Ground state of a quantum graph with one independent loop and six Dirichlet ends

The wires are AB, AC, BD, CF, DJ, FG, GJ, IK, LM, LN, AO, BO, FO of length 1; DE, EH, GI, IL, CO, EO, JO of length 2. On each, the Hamiltonian is −d²/dx². At an end marked O, ψ = 0. At the vertices A to N, ψ is continuous and its outgoing slopes add up to zero. Bound the lowest level λ₁.

Bounds are rounded outwards (lower ones down, upper ones up), and the tabulated energies are rounded up. Gaps come from the printed bounds.

The total length is 27, and cutting EH, GI, IK, IL, LM or LN would isolate a part from O, so rearrangement onto an interval with one free end gives λ₁ ≥ π²/2916 ≥ 0.00338.

The torsion function w solves −w″ = 1. Its vertex values, named after the vertices, obey Σ(own − neighbour's)/ℓ = Σℓ/2, summed over a vertex's wires, of lengths ℓ:

6A − 2B − 2C = 3
−2A + 6B − 2D = 3
−2A + 5C − 2F = 4
−2B + 5D − E − 2J = 4
−D + 3E − H = 6
−2C + 6F − 2G = 3
−2F + 5G − I − 2J = 4
−E + H = 2
−G + 4I − 2K − L = 5
−2D − 2G + 5J = 4
−2I + 2K = 1
−I + 5L − 2M − 2N = 4
−2L + 2M = 1
−2L + 2N = 1

So (A, B, C, D, E, F, G, H, I, J, K, L, M, N) = (1768, 2141, 2344, 3836, 4102, 3000, 5837, 5194, 12389, 4306, 12662, 15665, 15938, 15938)/546.

wire | ℓ | w, with x from the first end | maximum | ∫w | ∫w²
AB | 1 | 68/21 + 323x/273 − x²/2 | 3.921 at B | 3.66 | 13.5
AC | 1 | 68/21 + 283x/182 − x²/2 | 4.293 at C | 3.85 | 14.9
BD | 1 | 2141/546 + 328x/91 − x²/2 | 274/39 at D | 5.56 | 31.7
CF | 1 | 1172/273 + 929x/546 − x²/2 | 5.495 at F | 4.98 | 24.9
DE | 2 | 274/39 + 97x/78 − x²/2 | 7.799 at x = 97/78 | 593/39 | 115.7
DJ | 1 | 274/39 + 743x/546 − x²/2 | 7.886 at J | 7.54 | 56.9
EH | 2 | 293/39 + 2x − x²/2 | 371/39 at H | 230/13 | 157.2
FG | 1 | 500/91 + 1555x/273 − x²/2 | 449/42 at G | 8.18 | 69.1
GI | 2 | 449/42 + 7x − x²/2 | 953/42 at I | 715/21 | 603.7
GJ | 1 | 449/42 − 629x/273 − x²/2 | 449/42 at G | 9.37 | 88.5
IK | 1 | 953/42 + x − x²/2 | 487/21 at K | 967/42 | 530.1
IL | 2 | 953/42 + 4x − x²/2 | 1205/42 at L | 1093/21 | 1360.5
LM | 1 | 1205/42 + x − x²/2 | 613/21 at M | 1219/42 | 842.4
LN | 1 | 1205/42 + x − x²/2 | 613/21 at N | 1219/42 | 842.4
AO | 1 | 68/21 − 115x/42 − x²/2 | 68/21 at A | 1.70 | 3.8
BO | 1 | 2141/546 − 934x/273 − x²/2 | 3.921 at B | 2.04 | 5.5
CO | 2 | 1172/273 − 313x/273 − x²/2 | 4.293 at C | 4.96 | 15.4
EO | 2 | 293/39 − 215x/78 − x²/2 | 293/39 at E | 319/39 | 42.9
FO | 1 | 500/91 − 909x/182 − x²/2 | 5.495 at F | 2.83 | 10.5
JO | 2 | 2153/273 − 1607x/546 − x²/2 | 7.886 at J | 8.55 | 47.0

For a positive function, the least value of −w″/w is a lower bound (Barta), so λ₁ ≥ 1/max w ≥ 0.03425. As a trial state, w gives λ₁ ≤ ∫w/∫w² ≈ 271.5/4877, at most 0.05567.

Grounding one more vertex (ψ = 0 there) gives a lowest level of at most λ₂. The new torsion function peaks at 28.49 for A, 28.22 for B, 1141/41 for C, 26.72 for D, 28.35 for E, 25.45 for F, 37/2 for G, 28.79 for H, 8.478 for I, 24.21 for J, 11.91 for K, 8.736 for L, 8.856 for M and 8.856 for N. With I grounded it has A = 1489/614, B = 11815/3991, C = 11234/3991, D = 19780/3991, E = 25854/3991, F = 20849/7982, G = 1081/307, H = 33836/3991, J = 16726/3991, K = 1/2, L = 6, M = 13/2, N = 13/2 and peaks at H, so Barta gives λ₂ ≥ 0.117.

With more digits, the energy of w is 271.466/4876.51 ≈ 0.055668, and its variance is 27/4876.51 − 0.055668² ≈ 0.0024378. Temple's bound is 0.055668 − 0.0024378/(0.117 − 0.055668), so λ₁ ≥ 0.01592, no better than Barta's 0.03425. Each further step solves −v″ = w and replaces w by v. The table gives its energy and variance, and Temple's bound both with λ₂ ≥ 0.117 and with λ₂ ≥ 0.177, which an exact count of levels proves.

step | upper | variance | lower, with 0.117 | with 0.177 | smaller gap/upper | time so far
1 | 0.05567 | 0.0024378 | 0.01592 | 0.03557 | 36% | 1 ms
2 | 0.04661 | 7.70×10⁻⁵ | 0.04551 | 0.04601 | 1.3% | 4 ms
3 | 0.046109 | 4.6×10⁻⁶ | 0.046044 | 0.046073 | 0.078% | 7 ms
4 | 0.0460769 | 3.03×10⁻⁷ | 0.0460726 | 0.0460745 | 0.0052% | 9 ms